Ground-state bootstrap of coupled anharmonic modes

On the whole of ℝ², with ħ = 1, H = ½(p_x² + p_y²) + V and
  V = 0.5x² + x⁴ + 0.5y² − 0.5x³ + 0.25xy.
Bound the ground energy E₀ on both sides.

Bounds, including derived ones, are rounded outwards (lower ones down, upper ones up). Widths, growth factors and percentages come from the printed numbers, and keep two significant digits.

The partial derivatives of V are
  V_x = 4x³ − 1.5x² + x + 0.25y
  V_y = 0.25x + y
Stationarity, ⟨[H, O]⟩ = 0, gives
  O = xp_x: ⟨p_x²⟩ = 4⟨x⁴⟩ − 1.5⟨x³⟩ + ⟨x²⟩ + 0.25⟨xy⟩
  O = yp_y: ⟨p_y²⟩ = 0.25⟨xy⟩ + ⟨y²⟩
  O = p_x: 4⟨x³⟩ − 1.5⟨x²⟩ + ⟨x⟩ + 0.25⟨y⟩ = 0
  O = p_y: 0.25⟨x⟩ + ⟨y⟩ = 0
So E₀ = ⟨ε⟩, with ε = 3x⁴ − 1.25x³ + x² + 0.5xy + y².

Every state has ⟨O†O⟩ ≥ 0, and the ground state also has ⟨O†[H, O]⟩ ≥ 0, as O cannot lower its energy. For O = ∂_x + W, with a polynomial W, these are ⟨P⟩ ≥ 0 and ⟨N⟩ ≥ 0, where
  P = xV_x + W² − W_x, N = ½V_xx − 2WV_x + 0.5|∇W|², and likewise in the other variables.

From below:
  O = ∂_x − 0.13 + 1.5x + 0.1y − 0.06x²: P₁ = 4.0036x⁴ − 1.68x³ − 0.012x²y + 3.2656x² + 0.55xy + 0.01y² − 0.27x − 0.026y − 1.4831
  O = ∂_y + 0.01 + 0.1x + 0.99y + 0.01x²: P₂ = 0.0001x⁴ + 0.002x³ + 0.0198x²y + 0.0102x² + 0.448xy + 1.9801y² + 0.002x + 0.0198y − 0.9899
  ε − 0.5P₁ − 0.5P₂ = 0.99815x⁴ − 0.411x³ − 0.0039x²y − 0.6379x² + 0.001xy + 0.00495y² + 0.134x + 0.0031y + 1.2365
This equals 1.11 + vᵀGv, where the positive pivots of G's Gaussian elimination show that it is a sum of squares:
  v = (y, x², x, 1), G = [0.00495, −0.00195, 0.0005, 0.00155; −0.00195, 0.99815, −0.2055, −0.344; 0.0005, −0.2055, 0.0501, 0.067; 0.00155, −0.344, 0.067, 0.1265], pivots ≈ 0.0050, 1.0, 0.0078, 0.0059
Hence E₀ ≥ 1.11.

From above:
  O = ∂_x + 2.6x: N₃ = −20.8x⁴ + 7.8x³ + 0.8x² − 1.3xy − 1.5x + 3.88
  O = ∂_y + y: N₄ = −0.5xy − 2y² + 1
  −ε − 0.201N₃ − 0.504N₄ − 0.051V_x + 0.012V_y = 1.1808x⁴ − 0.5218x³ − 1.0843x² + 0.0133xy + 0.008y² + 0.2535x − 0.00075y − 1.28388
This equals −1.57 + vᵀGv:
  v = (y, x², x, 1), G = [0.008, 0, 0.00665, −0.000375; 0, 1.1808, −0.2609, −0.575; 0.00665, −0.2609, 0.0657, 0.12675; −0.000375, −0.575, 0.12675, 0.28612], pivots ≈ 0.0080, 1.2, 0.0025, 0.0061
Hence E₀ ≤ 1.57.

From below:
  O = ∂_x − 0.11 + 1.4x + 0.09y − 0.25x² + 0.64x³: P₅ = 0.4096x⁶ − 0.32x⁵ + 5.8545x⁴ + 0.1152x³y − 2.3408x³ − 0.045x²y + 1.095x² + 0.502xy + 0.0081y² + 0.192x − 0.0198y − 1.3879
  O = ∂_x + 1.4x + 0.08y − 0.26x² + 0.64x³: N₆ = −5.12x⁶ + 4x⁵ − 11.4168x⁴ − 0.96x³y + 3.7216x³ + 0.37x²y + 6.0232x² − 0.86xy − 0.04y² − 2.228x + 1.4832
  O = ∂_y + 0.01 + 0.11x + y + 0.01x² − 0.02x³: P₇ = 0.0004x⁶ − 0.0004x⁵ − 0.0043x⁴ − 0.04x³y + 0.0018x³ + 0.02x²y + 0.0123x² + 0.47xy + 2y² + 0.0022x + 0.02y − 0.9999
  O = ∂_y + 0.09x + y − 0.01x³: N₈ = 0.00545x⁴ + 0.02x³y − 0.0477x² − 0.68xy − 2y² + 1.00405
  ε − 0.616P₅ − 0.0515N₆ − 0.502P₇ − 0.0039N₈ + 0.003V_x − 0.003V_y = 0.0111656x⁶ − 0.0086792x⁵ − 0.016269455x⁴ − 0.0015212x³y + 0.0113668x³ − 0.001375x²y + 0.00479663x² + 0.00177xy + 0.0008704y² − 0.0023844x − 0.0000932y + 1.276595605
This equals 1.273 + vᵀGv:
  v = (x³, y, x², x, 1), G = [0.0111656, −0.0007606, −0.0043396, −0.011, 0.0019; −0.0007606, 0.0008704, −0.0006875, 0.000885, −0.0000466; −0.0043396, −0.0006875, 0.005730545, 0.0037834, −0.0033; −0.011, 0.000885, 0.0037834, 0.01139663, −0.0011922; 0.0019, −0.0000466, −0.0033, −0.0011922, 0.003595605], pivots ≈ 0.011, 8.2×10⁻⁴, 0.0029, 5.0×10⁻⁴, 8.5×10⁻⁴
Hence E₀ ≥ 1.273.

Give weight 1 to x and weight 2 to y and each momentum. Both conditions, for all O up to a total weight, and stationarity, for products of two such O, form a semidefinite program in the moments. Its least and greatest ⟨H⟩ bound E₀, and its duals are checked exactly. The width between the bounds is relative to the zero-point energy, E₀ − min V ≈ 1.28.

constraints | free moments | lower | upper | width | seconds
⟨V⟩ with position moments only | 8 | −0.0001 | none | — | 0.01
weight 2, without ⟨O†[H, O]⟩ ≥ 0 | 6 | 1.12 | none | — | 0.02
weight 2 (6 operators) | 7 | 1.12 | 1.56 | 0.34 | 0.03
weight 3 (10 operators) | 15 | 1.2804 | 1.2916 | 0.0088 | 0.05
weight 4 (20 operators) | 24 | 1.28173471 | 1.28173515 | 3.4×10⁻⁷ | 0.1
weight 5 (30 operators) | 42 | 1.28173488 | 1.28173489 | 7.8×10⁻⁹ | 0.5

Trial states give E₀ ≤ 1.2846 (Hartree product) and E₀ ≤ 1.28173489 (44 oscillator states a variable). The bootstrap's upper bound passes the first at weight 4.

With constraints left out at weight 4, each bound's distance from the opposite end of the best interval, [1.28173488, 1.28173489], grows by the factor in brackets:

restriction | lower | upper
no product of two momenta | 1.2817263 (×48) | 1.28195 (×800)
no O above weight 2 mixes variables | 1.281724 (×61) | 1.28237 (×2400)
⟨O†[H, O]⟩ ≥ 0 only to weight 3, stationarity kept | 1.2804 (×7400) | 1.2915 (×36000)
⟨O†O⟩ only to weight 3 | 1.281707 (×150) | 1.28189 (×570)
no O of weight 4 acts on y | 1.2817258 (×51) | 1.28195 (×800)

The same constraints bound other means. The further columns are uncertified.

mean of | certified at weight 4 | a loose optimum at weight 2, without ⟨O†[H, O]⟩ ≥ 0 | Hartree product state
x | [0.09653, 0.09654] | 0.10 | 0.096
y | [−0.02414, −0.02413] | −0.026 | −0.024
x² | [0.27235, 0.27236] | 0.35 | 0.27
y² | [0.50442, 0.50443] | 0.51 | 0.50
xy | [−0.02511, −0.02510] | −0.037 | −0.0023
x⁴ | [0.20563, 0.20564] | 0.14 | 0.20
p_x² | [0.96934, 0.96935] | 0.74 | 0.97

The variance of x is at least 0.263, so the dipole sum rule makes its polarizability at least 4 × 0.263² ≥ 0.276. A Gaussian with variances 0.25 and 0.5, centred at (0.1, −0.02), gives E₀ ≤ 1.2943, above the best upper bound by 0.98% of the zero-point energy. The harmonic approximation min V + ½Σω, with min V ≈ 0 and ω ≈ 0.87, 1.12, gives 0.995, which is provably too low.